Enclosing the natural occupation numbers of BH₂CHCHCHCHCHCH₂

C₆H₉B is the planar all-trans zigzag BH₂–CH–CH–CH–CH–CH–CH₂, numbered 1 to 7 in that order. Its chain bonds lie in the yz plane at ±30° to +y, with the even atoms towards +z, and all its angles are 120°. It has B1–C2 = 1.54, C2–C3 = 1.37, C3–C4 = 1.45, C4–C5 = 1.37, C5–C6 = 1.45, C6–C7 = 1.35, B–H = 1.19 and C–H = 1.09 Å. Ĥ is the Coulomb Hamiltonian of 6 π electrons (44 more are frozen) in 7 orbitals: π₁² π₂² π₃² of Hartree–Fock (RHF) in cc-pVDZ, and the 4 virtual π combinations closest to the STO-3G space. Its rounded integrals define a finite-basis problem, not the continuum one. Energies are in mEh, with totals counted from E(RHF) = −257.085 Eh. The Fock levels are π₁ −472, π₂ −399 (24% each on C3 and C6), π₃ −297 (23% on C2), π₄ 126 (26% on B1), π₅ 243 (33% on B1), π₆ 349 (24% on C6) and π₇ 414 (23% on C3). Percentages are uncertified weights of orbitals on atoms and, below, of vectors in excitations i → a of the RHF determinant (only the largest are listed).

ψ is the lowest of 490 ¹A′ states (in Cs), and n₁ ≥ … ≥ n₇ are the eigenvalues of its spin-summed one-electron density matrix. Given sharp floors L under its energy and β under the next level, bound them from the energies E and occupations of trial states φ: the normalized Møller–Plesset wavefunctions through a given order. Bounds are rounded outwards. Widths are taken from the printed bounds; other table entries, intermediate steps and diagnostics use unrounded values.

As an exception, sums of occupations come from their rounded bounds. The margin (±) from Weyl's inequality is rounded up.

The second ¹A′ level (21% π₃² → π₄²), rounded down, is β = 197. A verified Cholesky factorization of Ĥ − β plus a rank-one term proves that only ψ lies below it (this step needs the whole matrix, and is not timed below). A converged Temple bound gives L ≈ −73.4853. By Eckart, the angle between φ and ψ has sin²θ ≤ (E − L)/(β − L). Half of any orbital's occupation is a probability, sin²α, and no measurement separates two states by more than their angle, so α moves by at most θ. By min–max this holds for each n_k.

Order 2 lies 4.5069 above L, so θ ≤ arcsin √(4.5069/270.485) ≈ 0.1295. Its n₄ = 0.0641 has α = 0.1800, so ψ's lies between 2 sin²(0.1800 − θ) and 2 sin²(0.1800 + θ), in [0.005, 0.186]. Its n₃ = 1.9421 has α = 1.3998, so ψ's lies between 2 sin²(1.3998 − θ) and 2 sin²(1.3998 + θ), in [1.824, 1.997]. Weyl's inequality with the trace distance gives only n₄ = 0.0641 ± 0.259, which does not even prove it positive. The last column divides by the uncertified true n₄ = 0.109.
φ | dimension | ms to find φ | E − L | θ ≤ | true θ (uncertified) | n₃ of φ | of ψ | n₄ of φ | of ψ | width/n₄
RHF | 1 | <0.1 | 73.5 | 0.549 | 0.33 | 2 | [1.456, 2] | 0 | [0, 0.544] | 5.0
order 1 | 91 | 0.2 | 16.6 | 0.251 | 0.17 | 1.9721 | [1.740, 2] | 0.0305 | [0, 0.267] | 2.4
order 2 | 420 | 0.3 | 4.51 | 0.130 | 0.089 | 1.9421 | [1.824, 1.997] | 0.0641 | [0.005, 0.186] | 1.7
order 3 | 490 | 0.4 | 1.31 | 0.0698 | 0.048 | 1.9226 | [1.859, 1.968] | 0.0854 | [0.038, 0.151] | 1.0
order 4 | 490 | 0.5 | 0.388 | 0.0379 | 0.026 | 1.9114 | [1.877, 1.940] | 0.0972 | [0.067, 0.133] | 0.61
order 6 | 490 | 0.7 | 0.0342 | 0.0113 | 0.0078 | 1.9022 | [1.892, 1.912] | 0.1065 | [0.096, 0.117] | 0.19
order 8 | 490 | 0.8 | 0.00329 | 0.00349 | 0.0026 | 1.8999 | [1.8968, 1.9030] | 0.1086 | [0.1054, 0.1119] | 0.060

With order 8's θ ≤ 0.00349:
occupation | φ's natural orbital | in φ | α | in ψ
n₁ | 99% π₁ | 1.9505 | 1.4129 | [1.9483, 1.9527]
n₂ | 98% π₂ | 1.9354 | 1.3900 | [1.9328, 1.9379]
n₃ | 99% π₃ | 1.8999 | 1.3452 | [1.8968, 1.9030]
n₄ | 78% π₄ | 0.1086 | 0.2352 | [0.1054, 0.1119]
n₅ | 53% π₆ | 0.0606 | 0.1750 | [0.0582, 0.0631]
n₆ | 80% π₇ | 0.0434 | 0.1478 | [0.0413, 0.0455]
n₇ | 33% π₅ | 0.0016 | 0.0281 | [0.00120, 0.00200]

The weak occupations, from n₄ on, add up to [0.206, 0.223], while 6 less the others gives [0.206, 0.223]. Between 0.02 and 1.98, a common rule for choosing active orbitals, lie n₁ to n₆, and provably no others. Lowering L by 0.1 would widen n₄ to [0.091, 0.128], by 1 to [0.060, 0.171] and by 10 to [0.004, 0.341].

Varying C2–C3, with new orbitals, order 8 gives:
C2–C3 | E − L | β − L | θ ≤ | n₃ of φ | of ψ | n₄ of φ | of ψ
1.20 Å | 0.00169 | 302 | 0.00237 | 1.9063 (π₃) | [1.9042, 1.9083] | 0.0997 (π₄) | [0.0976, 0.1018]
1.37 Å | 0.00329 | 270 | 0.00349 | 1.8999 (π₃) | [1.8968, 1.9030] | 0.1086 (π₄) | [0.1054, 0.1119]
1.50 Å | 0.00567 | 242 | 0.00485 | 1.8877 (π₃) | [1.8832, 1.8922] | 0.1224 (π₄) | [0.1177, 0.1271]
1.60 Å | 0.00849 | 222 | 0.00619 | 1.8742 (π₃) | [1.868, 1.881] | 0.1362 (π₄) | [0.130, 0.143]

So n₄ rises at each step from 1.20 Å to 1.60 Å.